63 electrons in a three-dimensional parabolic dot

N = 63 electrons have H = Σ½(pᵢ² + rᵢ²) + ΣV(rᵢⱼ) on ℝ³, in oscillator units, with V = 10/r for each of 1953 pair distances r. This is Hooke's atom with ω = 1/100 in atomic units. E is the ground-state energy.

Bounds are rounded outwards (lower ones down, upper ones up). Gaps come from the printed numbers.

Filling shells gives 2 × 1.5 + 6 × 2.5 + 12 × 3.5 + 20 × 4.5 + 23 × 5.5 = 276.5 for V = 0, of which 275 is internal. Keeping fractions x of the internal kinetic energy and y of the trap leaves 275√(xy).

Tangent: convexity in r² gives 1/r ≥ 3/(2 × 8.6) − r²/(2 × 8.6³). Over 1953 pairs that uses 63 × 10/8.6³ = 0.99048 of the trap, so E ≥ 1.5 + 275√0.00952 + 29295/8.6, at least 3434.72.

Pairs: give them 0.8 of the kinetic energy and 0.99 of the trap, as 1.6p²/63 + 0.99r²/126 + 10/r each. Its levels are certified to be at least 1.7684 if even and 1.7691 if odd, and the Young diagram [2³¹,1] allows the most even pairs, (1953 − 930)/2 = 511.5. So E ≥ 1.5 + 275√(0.2 × 0.01) + 511.5 × 1.7684 + 1441.5 × 1.7691 ≥ 3468.49. Giving them everything, as Hall and Post do, yields 3473.86, which is better.

Onsager: centre a countercharge 63 on the centre of mass, ρ = 0, filling a ball of radius 8.6. Its potential is at least 94.5(1 − ρ²/221.88)/8.6, and its self-energy is 2381.4/8.6. Spreading each electron in a ball of radius 8.6/∛63 costs at most 0.9∛63/8.6. As field energy is positive, ΣV + 0.99048 × ½Σρᵢ² ≥ 10 × (415.360 − 26.234) up to rounding, so E ≥ 1.5 + 275√0.00952 + 3891.260, at least 3919.59.

From above, average the C(30, 23) determinants of least quanta at internal frequency Ω. By relative quanta q, with 1/r in units of √(Ω/2π):
q | pairs | ⟨1/r⟩ | product
0 | 348117/3712 | 2 | 187.56304
1 | 56511/116 | 4/3 | 649.55172
2 | 90489/464 | 7/6 | 227.52263
3 | 519015/928 | 1 | 559.28341
4 | 283395/1856 | 11/12 | 139.96700
5 | 147147/464 | 5/6 | 264.27263
6 | 28371/464 | 25/32 | 47.76906
7 | 73899/928 | 35/48 | 58.06540
8 | 26565/3712 | 133/192 | 4.95738
The sum is 2138.95227, so the energy is 1.5 + 137.5(Ω + 1/Ω) + 8533.18496√Ω, and Ω = 0.1 gives E ≤ 4088.69.

Relative to the shift 4088.69 − 276.5, the gaps are 17% for the tangent, 16% for pairs and 4.4% for Onsager, so 3919.59 ≤ E ≤ 4088.69.

For other N:
N | free | tangent point | tangent bound | radius | Onsager | Ω | upper
31 | 109.5 | 6.85 | 1040.10 | 6.8 | 1157.34 | 0.13 | 1232.83
62 | 271 | 8.55 | 3343.21 | 8.55 | 3813.67 | 0.1 | 3980.31
64 | 282 | 8.65 | 3527.06 | 8.65 | 4026.49 | 0.1 | 4198.29
126 | 693 | 10.85 | 10969.04 | 10.85 | 12727.01 | 0.08 | 13114.27